²⁹Al in the d5/2–s1/2–d3/2 shell model with a Gaussian force

²⁹Al is modelled as five protons and eight neutrons outside an inert ¹⁶O core, in the finite basis of the orbits 0d5/2, 1s1/2 and 0d3/2 at ε = 0, 0.9 and 5.1 MeV. They interact only through the force v exp(−r₁₂²/b²), for oscillator orbitals of length b, with v = −30, −30, 0 and 0 MeV in triplet-even, singlet-even, triplet-odd and singlet-odd states. Bound the ground-state energy E, the lowest of 44,133 levels.

Bounds are rounded outwards (lower ones down, upper ones up). Gaps come from the printed numbers, and each set of other percentages is rounded to sum to 100%, counting any unlisted rest.

Diagonal elements of the interaction V, in MeV:
d5/2–d5/2, J = 0…5: −2.48, −1.45, −0.89, −1.20, −0.47, −2.35
d5/2–s1/2, J = 2, 3: −0.93, −2.32 (T = 0) and −1.39, 0 (T = 1)
d5/2–d3/2, J = 1…4: −3.16, −1.85, −1.04, −2.35 (T = 0) and 0, −0.44, 0, −1.88 (T = 1)
s1/2–s1/2, J = 0, 1: −2.44, −2.44
s1/2–d3/2, J = 1, 2: −2.32, −1.39 (T = 0) and 0, −0.93 (T = 1)
d3/2–d3/2, J = 0…3: −1.65, −1.37, −0.52, −1.97
Between J = 0 pairs in d5/2, s1/2, d3/2, V ≈ [−2.48, −0.80, −2.03; −0.80, −2.44, −0.66; −2.03, −0.66, −1.65].

Average over all determinants of protons (d5/2)⁵, neutrons (d5/2)⁶ (s1/2)². Pair counts times means of the unrounded V, isospin 0 then 1, are 17.5·(−1.83897) + 37.5·(−0.74414) for d5/2–d5/2, 5·(−1.73740) + 17·(−0.57913) for d5/2–s1/2 and 1·(−2.44127) for s1/2–s1/2. With Σε = 1.8, this centroid gives E ≤ −79.26.

H is the sum over 78 pairs of V + (ε₁ + ε₂)/12, whose lowest eigenvalues, with their (J, T), are at least −4.351 (0, 1), −4.333 (1, 0), −3.071 (3, 0) and −2.918 (2, 1). So E ≥ 78·(−4.351) ≥ −339.38. By Sasaki's bound one pair state holds at most (13 − 1)/2 = 6 pairs, so filling the multiplets gives E ≥ 18·(−4.351) + 18·(−4.333) + 42·(−3.071) ≥ −285.30.

Minimizing ⟨H⟩ over two-body density matrices that obey necessary conditions gives a lower bound. Coupled to good angular momentum, the matrix has 63 entries, with ⟨T²⟩ ≥ 15/4. D, Q and G require ⟨O†O⟩ ≥ 0 for O = aa, a†a† and a†a, and T1 and T2 require ⟨O†O + OO†⟩ ≥ 0 for a†a†a† and a†a†a, in blocks labelled by the rank and isospin of O. Where a row's optimum clearly violates a block not yet imposed, one is named. The last row gives up isospin averaging, to fix exactly Z = 5 valence protons.
conditions | blocks, largest size | E ≥ | gap | violated eigenvalue | time
D | 10, 5 | −339.37 | 4048% | G(1, 0): −7.2 | 20 ms
DQ | 20, 5 | −256.02 | 2719% | G(1, 0): −4.5 | 30 ms
DG | 22, 8 | −96.80 | 180% | Q(3, 0): −0.23 | 60 ms
DQG | 32, 8 | −94.63 | 145% | T2(3/2, 1/2): −0.18 | 60 ms
+T1 | 45, 22 | −93.03 | 120% | T2(3/2, 1/2): −0.12 | 0.1 s
+T2 | 60, 66 | −90.79 | 84% | – | 0.9 s
+sharp Z | 64, 130 | −88.27 | 44% | – | 15 s
From above, Hartree–Fock (0.3 s) gives −82.46 and diagonalization (44,133 states, 6 s) gives −85.53. So −88.27 ≤ E ≤ −85.53 MeV, with the lower bound from the +sharp Z row, whose own certificate isn't printed. Gaps to that upper bound are shares of 6.27 MeV, the trial state's gain below the centroid.

In the trial state, the DQG certificate's squares make up its gap of 9.10 MeV (G 80%, Q 18%, D 2%). Of its 12 G blocks, these matter most. Listed, from unrounded values, are the lowest eigenvalue at the DQ optimum, the MeV lost if the block is dropped, its squares' value in the trial state, and the main transitions in its leading square.
block | eigenvalue | loss | value | transitions
(1, 0) | −4.50 | 26 | 0.96 | 49% d3/2→d5/2, 20% d5/2→d5/2, 16% s1/2→s1/2
(1, 1) | −1.17 | 9.3 | 2.85 | 48% d3/2→d5/2, 21% d5/2→d5/2, 14% s1/2→s1/2
(3, 0) | −4.50 | 2.5 | 0.87 | 45% d3/2→d5/2, 23% d5/2→s1/2, 12% d3/2→d3/2
(2, 1) | −1.14 | 2.0 | 0.99 | 29% d3/2→d5/2, 28% d3/2→s1/2, 24% s1/2→d5/2
(2, 0) | −4.41 | 1.9 | 0.54 | 46% d3/2→d5/2, 30% d3/2→s1/2, 9% s1/2→d3/2
(3, 1) | −1.17 | 0.22 | 0.89 | 30% d5/2→s1/2, 25% d5/2→d5/2, 20% s1/2→d5/2
(4, 0) | −4.14 | 0.094 | 0.13 | 78% d3/2→d5/2, 22% d5/2→d3/2

The orbits' occupations (uncertified), and the number of pairs in the fullest J = 0 isotriplet, with I the total spin:
optimum | d5/2 | s1/2 | d3/2 | pairs | ⟨I²⟩
DQ | 6.92 | 2.08 | 4.00 | 55.23 | −547.7
DQG | 7.77 | 2.85 | 2.38 | 3.14 | 0.02
+T1 | 8.00 | 2.80 | 2.20 | 3.08 | 0.1
+T2 | 8.42 | 2.99 | 1.59 | 2.74 | 2.5
Hartree–Fock | 8.96 | 3.44 | 0.60 | 2.25 | 12.5
diagonalization | 8.73 | 3.36 | 0.92 | 2.61 | 8.8

With ⟨H⟩ ≤ −85.53 added, the last rung proves that the lowest state has, on average, 6.93 to 10.49 nucleons in d5/2, 1.09 to 4.00 in s1/2 and 0.11 to 2.97 in d3/2. So d5/2 holds at least 0.51 fewer than the 11 of simple filling.